Counting the vibrational levels of ⁸¹Br⁻–⁸⁴Kr

Let ρ = r/(4 Å) > 0 be the scaled separation in ⁸¹Br⁻–⁸⁴Kr, and u = 1/ρ. Without rotation, in cm⁻¹,

H = −B d²/dρ² + V, B = 0.02558, V = −624u⁴ + 439u⁶ − 3217u⁸ + 4567u¹⁰ − 2071u¹² + 330u¹⁴.

B belongs to the reduced mass 41.19 daltons. V was fitted to counterpoise-corrected CCSD(T) energies in a diffuse triple-zeta basis from 3.4 to 8.8 Å (rms error 0.1% of the depth), so its coefficients are not the true long-range constants. The rounded numbers define H, whose continuum starts at 0.

Bound the number N of negative eigenvalues, and the scattering length of this model. All claims are about this model, not about experiment.

Bounds on the scattering length, and figures marked "at least" or "at most", are rounded outwards (lower ones down, upper ones up).

The substitution ψ(ρ) = ρφ(u) turns ⟨H⟩/B into ∫(φ′² + qφ²)du, where bound states have φ(0) = 0, and

q = V/(Bu⁴) ≈ −24390 + 17160u² − 125800u⁴ + 178500u⁶ − 80960u⁸ + 12900u¹⁰.

The long tail is now a finite well, since q ≥ 0 beyond u ≈ 1.17510. Bargmann's bound is the integral of u|q| over that well, about 16842.29 − 8180.85 + 55187.51 − 81138.91 + 40645.78 − 7452.73 = 15903.09, so N ≤ 15903.

The curve Au⁶ − Cu⁴ is solvable at zero energy, by u·exp(−√(A/B)u²/2) times Laguerre polynomials, and gains a level each time C/√(AB) passes 3, 7, 11, …. It lies under V for A = 750 and C = 1345, as 721 − 311u² − 3217u⁴ + 4567u⁶ − 2071u⁸ + 330u¹⁰ ≥ 0. Then C/√(AB) = 307.07, so N ≤ 77.

By Sturm's oscillation theorem, N is the number of nodes of the solution of φ″ = qφ that decays into the repulsive wall; it need not vanish at u = 0. Enclose q between staircases and integrate from a point beyond which q ≥ 0. The higher staircase, started with φ = 0, raises H and can only lose nodes. The lower one, started with φ′ = 0, can only gain them. On 6 steps of 0.2, with the phase 0.2√(−q) of each step in units of π:

u | q at most | phase | nodes so far | q at least | phase | nodes so far
1.2 to 1 | 4500 | – | 0 | −22600 | 9.57 | 10
1 to 0.8 | −22500 | 9.55 | 9 | −30400 | 11.10 | 21
0.8 to 0.6 | −27400 | 10.54 | 20 | −30400 | 11.10 | 32
0.6 to 0.4 | −24100 | 9.88 | 30 | −27500 | 10.56 | 42
0.4 to 0.2 | −23700 | 9.80 | 40 | −24200 | 9.90 | 52
0.2 to 0 | −23800 | 9.82 | 49 | −24400 | 9.94 | 62

These staircases give 49 ≤ N ≤ 62. Once the two counts agree, no level crosses zero between the staircases, and the scattering length −4φ′(0)/φ(0) Å lies between theirs. Starting from u = 1.3:

steps | N | scattering length (Å) | time
16 | 55 to 60 | no bound | 60 ms
64 | 56 to 58 | no bound | 200 ms
256 | 57 | [−839, 171] | 20 ms
1024 | 57 | [−312, −126] | 80 ms
4096 | 57 | [−238, −192] | 300 ms
16384 | 57 | [−221, −209] | 1.1 s
65536 | 57 | [−216.2, −213.3] | 4.6 s

So ⁸¹Br⁻–⁸⁴Kr has exactly 57 vibrational levels in this model. Bargmann's integral is 279 times that, and the solvable curve has 20 too many. The semiclassical count, the integer part of ∫√(−q)du/π + 1/4 = 57.605, is right. Gribakin and Flambaum's estimate of the length is −624.744 tan 57.1053252π = −214.61 Å, which is not excluded. Some other isotopes, with 65536 steps:

pair | B | semiclassical | N | scattering length (Å)
⁷⁹Br⁻–⁸²Kr | 0.02622 | 56.90 | 56 | [−1935, −1908]
⁷⁹Br⁻–⁸⁴Kr | 0.02591 | 57.24 | 57 | [662.7, 668.0]
⁸¹Br⁻–⁸²Kr | 0.02588 | 57.27 | 57 | [538.6, 542.9]
⁷⁹Br⁻–⁸⁶Kr | 0.02562 | 57.56 | 57 | [−121.6, −119.0]
⁸¹Br⁻–⁸⁶Kr | 0.02528 | 57.94 | 57 | [−3624, −3540]

Gaps and ratios use the printed bounds unless stated. Intermediate decimals and uncertified values are each rounded from full precision.